A sum of squares for the cluster model in a field on a triangle with three tails

Each site has a spin ½ with Pauli matrices X, Y, Z, and a string is a product of these. Enclose the lowest eigenvalue E₀ of
  (a) H = −3X₁Z₂Z₃Z₄ − 2Z₁X₂Z₃Z₅ − 3Z₁Z₂X₃Z₆ − 2Z₁X₄ − 3Z₂X₅ − 2Z₃X₆ − 2Y₁ − Y₂ − 2Y₃ − Y₄ − Y₅ − Y₆
  (b) H = −3X₁Z₂Z₃Z₄ − 3Z₁X₂Z₃Z₅ − 3Z₁Z₂X₃Z₆ − 2Z₁X₄ − 2Z₂X₅ − 2Z₃X₆ − X₁ − X₂ − X₃ − X₄ − X₅ − X₆

Bounds are rounded outwards (lower ones down, upper ones up). Unless stated otherwise, percentages come from the rounded numbers as printed.

(a) Giving each term its own lowest eigenvalue, E₀ ≥ −23. The aim is to write the energy as a constant plus squares A†A, whose means cannot be negative. H is unchanged by the site permutation (1 3)(4 6). Average the ground state over the group that this generates, and write ≃ between operators that then have equal means. Then H ≃ −6X₁Z₂Z₃Z₄ − 2Z₁X₂Z₃Z₅ − 4Z₁X₄ − 3Z₂X₅ − 4Y₁ − Y₂ − 2Y₄ − Y₅. In A†A, two strings with real coefficients leave a cross term only if they commute, and a relative factor i reverses that. Take
  A₁ = 3 − Z₁X₂Z₃Z₅ − 2Z₁Z₂X₃Z₆ − Y₁ − Y₃
    A₁² = 16 − 6Z₁X₂Z₃Z₅ − 12Z₁Z₂X₃Z₆ − 6Y₁ − 6Y₃ + 4Y₂Y₃Z₅Z₆ + 2Y₁Y₃ ≃ 16 − 6Z₁X₂Z₃Z₅ − 12X₁Z₂Z₃Z₄ − 12Y₁ + 4Y₁Y₂Z₄Z₅ + 2Y₁Y₃
  A₂ = 3 − 3Z₂X₅ − Y₂ + iZ₂Z₅
    A₂†A₂ = 20 − 18Z₂X₅ − 6Y₂ − 6Y₅ + 2X₂Z₅
  A₃ = 2X₁X₄ + X₁Z₂X₃Z₄ + 2Z₁Z₂Z₃Z₄
    A₃² = 9 − 8Y₁Z₂Z₃Y₄ − 4Y₁Y₃
  A₄ = Z₁ + 4X₁Z₂Z₄ − 4Z₁X₂Z₅
    A₄² = 33 − 8X₂Z₅ − 32Y₁Y₂Z₄Z₅
  A₅ = 2Z₃ − 3X₆ + iZ₆ − iZ₁Z₂X₃Y₆
    A₅†A₅ = 15 − 12Z₃X₆ + 4Z₁Z₂Y₃Y₆ − 6Y₆ − 6Z₁Z₂X₃Z₆ ≃ 15 − 12Z₁X₄ + 4Y₁Z₂Z₃Y₄ − 6Y₄ − 6X₁Z₂Z₃Z₄
Let W = 8A₁² + 4A₂†A₂ + 4A₃² + A₄² + 8A₅†A₅, and compare it with the energy term by term:
operator | coefficient in W | in 24H
X₁Z₂Z₃Z₄ | 8·(−12) + 8·(−6) = −144 | −144
Z₁X₂Z₃Z₅ | 8·(−6) = −48 | −48
Z₁X₄ | 8·(−12) = −96 | −96
Z₂X₅ | 4·(−18) = −72 | −72
Y₁ | 8·(−12) = −96 | −96
Y₂ | 4·(−6) = −24 | −24
Y₄ | 8·(−6) = −48 | −48
Y₅ | 4·(−6) = −24 | −24
Y₁Y₂Z₄Z₅ | 8·4 − 32 = 0 | 0
Y₁Y₃ | 8·2 + 4·(−4) = 0 | 0
X₂Z₅ | 4·2 − 8 = 0 | 0
Y₁Z₂Z₃Y₄ | 4·(−8) + 8·4 = 0 | 0
1 | 8·16 + 4·20 + 4·9 + 33 + 8·15 = 397 | 0
So 24H ≃ W − 397. As ⟨W⟩ ≥ 0, E₀ ≥ −397/24 ≥ −16.5417.

For an upper bound, start from the state with Z₁X₄ = X₁Z₂Z₃Z₄ = Z₂X₅ = Z₁X₂Z₃Z₅ = Z₃X₆ = Z₁Z₂X₃Z₆ = 1. With c = cos θ and s = sin θ, U = exp(iθG/2) has U†PU = cP + i·sPG if P anticommutes with G. Apply U in turn for
  G = X₃X₆, c₁ = 40/41, s₁ = 9/41
  G = X₁X₄, c₂ = 40/41, s₂ = 9/41
Only products of the fixed strings have nonzero means in the starting state, so ⟨X₁Z₂Z₃Z₄⟩ = ⟨Z₁X₂Z₃Z₅⟩ = ⟨Z₁Z₂X₃Z₆⟩ = c₁c₂ = 1600/1681, ⟨Z₁X₄⟩ = c₂ = 40/41, ⟨Z₂X₅⟩ = 1, ⟨Z₃X₆⟩ = c₁ = 40/41, ⟨Y₁⟩ = s₂ = 9/41, ⟨Y₂⟩ = ⟨Y₄⟩ = ⟨Y₅⟩ = ⟨Y₆⟩ = 0, ⟨Y₃⟩ = s₁ = 9/41. This gives ⟨H⟩ = −3·(1600/1681) − 2·(1600/1681) − 3·(1600/1681) − 2·(40/41) − 3 − 2·(40/41) − 2·(9/41) − 2·(9/41) ≤ −15.3950.

Hence −16.5417 ≤ E₀ ≤ −15.3950, a gap of 7.4% of the trial energy's depth below the spectrum's mean (at 0). Numerically (uncertified) E₀ ≈ −15.7781, so the lower bound has 67% of the slack. Of the unrounded lower bound's slack in the ground state, in shares rounded to add up, the squares in turn hold 29%, 14%, 17%, 13%, 27%.

(b) Term by term, E₀ ≥ −21. H is unchanged by the site permutations (1 2 3)(4 5 6) and (1 2)(4 5). Average the ground state over the group that these generate, and write ≃ between operators that then have equal means. Then H ≃ −9X₁Z₂Z₃Z₄ − 6Z₁X₄ − 3X₁ − 3X₄. Take
  A₁ = 5Z₁X₂Z₃Z₅ + iY₁X₄ − 2iY₁X₂Z₃Z₅ − 4X₂Z₃X₄Z₅ − Y₂Y₃Z₅Z₆
    A₁†A₁ = 47 + 10X₁X₂Z₃X₄Z₅ − 20X₁ − 40Z₁X₄ − 10Z₁Z₂X₃Z₆ − 4X₂Z₃X₄Z₅ + 8Z₂X₃X₄Z₆ ≃ 47 + 10X₁X₂Z₃Z₄X₅ − 20X₁ − 40Z₁X₄ − 10X₁Z₂Z₃Z₄ + 4X₁Z₂Z₄X₆
  A₂ = 5 − 5X₁Z₂Z₃Z₄ − 2X₄ + iY₂X₅
    A₂†A₂ = 55 − 50X₁Z₂Z₃Z₄ − 20X₄ − 10X₁X₂Z₃Z₄X₅
Let W = 3A₁†A₁ + 3A₂†A₂:
operator | in W | in 20H
X₁Z₂Z₃Z₄ | 3·(−10) + 3·(−50) = −180 | −180
Z₁X₄ | 3·(−40) = −120 | −120
X₁ | 3·(−20) = −60 | −60
X₄ | 3·(−20) = −60 | −60
X₁X₂Z₃Z₄X₅ | 3·10 + 3·(−10) = 0 | 0
X₁Z₂Z₄X₆ | 3·4 = 12 | 0
1 | 3·47 + 3·55 = 306 | 0
So 20H ≃ W − 306 − 12X₁Z₂Z₄X₆. As ⟨W⟩ ≥ 0 and no string's mean exceeds 1 in size, E₀ ≥ (−306 − 12)/20 = −159/10 = −15.9.

For an upper bound, start from the state with Z₁X₄ = X₁Z₂Z₃Z₄ = Z₂X₅ = Z₁X₂Z₃Z₅ = Z₃X₆ = Z₁Z₂X₃Z₆ = 1. Apply U in turn for
  G = Z₁Z₂X₃Y₆, c₁ = 24/25, s₁ = −7/25
  G = Z₁X₂Z₃Y₅, c₂ = 24/25, s₂ = −7/25
  G = X₁Z₂Z₃Y₄, c₃ = 24/25, s₃ = −7/25
Then ⟨X₁Z₂Z₃Z₄⟩ = c₃ = 24/25, ⟨Z₁X₂Z₃Z₅⟩ = c₂ = 24/25, ⟨Z₁Z₂X₃Z₆⟩ = c₁ = 24/25, ⟨Z₁X₄⟩ = ⟨Z₂X₅⟩ = ⟨Z₃X₆⟩ = 1, ⟨X₁⟩ = ⟨X₂⟩ = ⟨X₃⟩ = 0, ⟨X₄⟩ = −s₃ = 7/25, ⟨X₅⟩ = −s₂ = 7/25, ⟨X₆⟩ = −s₁ = 7/25. This gives ⟨H⟩ = −3·(24/25) − 3·(24/25) − 3·(24/25) − 2 − 2 − 2 − 7/25 − 7/25 − 7/25 = −15.48.

Hence −15.9 ≤ E₀ ≤ −15.48, a gap of 2.7% of the trial energy's depth below the spectrum's mean (at 0). Numerically E₀ ≈ −15.6932, so the upper bound has 51% of the slack. The squares hold 23%, 58%, and the leftover terms 19%.